A Delsarte–Yudin test of 10 mutually unbiased bases in dimension 9 as a ground state of −ln r on ℂP⁸

N = 90 pure states of a system with 9 levels act as classical particles. Unit vectors x and y have the distance r = √(1 − |⟨x,y⟩|²). The energy E sums −ln r over all 4005 pairs, and E₀ is its minimum. The candidate is all 10 mutually unbiased bases that are known to exist here.

Bounds are rounded outwards (lower ones down, upper ones up).

A vector is orthogonal to the 8 others of its basis, and has squared overlap 1/9 with the 81 in other bases.

With t = |⟨x,y⟩|², a pair has f(t) = −½ ln(1 − t). The zonal polynomials of ℂP⁸ are P₁ = (9t − 1)/8, P₂ = (55t² − 20t + 1)/36, P₃ = (286t³ − 198t² + 33t − 1)/120, … Decimals are calculated from unrounded values, and then rounded.
t | partners n | f | P₁ | P₂ | P₃
0 | 8 | 0 | −1/8 | 1/36 | −1/120
1/9 | 81 | 0.058891518 | 0 | −11/729 | 56/10935
So E/N = ½ Σ n f = 2.3851065. The candidate's structure factors S_k = 1 + Σ n P_k are S₁ = 0, S₂ = 0, S₃ = 182/135, so it's a 2-design. Any configuration's S_k are sums of squares, and for h = Σ c_k P_k,
2E/N = 90c₀ − h(1) + Σ n (f − h) + Σ_(k≥1) c_k S_k.
A bound needs h ≤ f and c₁, c₂, … ≥ 0.

Equality needs h to touch f at each of the candidate's values of t, tangentially except at 0. That takes degree 2, which the design's strength covers. The divided differences of f at 0, 1/9, 1/9 are
order 0: 0, 0.058891518, 0.058891518
order 1: 0.53002366, 0.5625
order 2: 0.29228706
Newton's products expand as
t = 1/9 + (8/9) P₁
t(t − 1/9) = 4/405 + (200/891) P₁ + (36/55) P₂
So h = 0.061778304 + 0.53674091 P₁ + 0.19131516 P₂. The slack f − h = t(t − 1/9)² f⁽³⁾(ξ)/6 is nonnegative, like every derivative of f.

Hence E₀/N ≥ (90c₀ − h(1))/2 ≈ (90 × 0.061778304 − 0.7898344)/2. Both slack sums vanish exactly on the candidate, so it is a ground state, and 2.385106 ≤ E₀/N ≤ 2.385107. Newton's products have no negative coefficient on P₁, P₂, …, so the proof works for every f with nonnegative derivatives: the candidate is universally optimal in Cohn and Kumar's sense.

Lower degrees give 2.372 (degree 1, contacts at 0.101).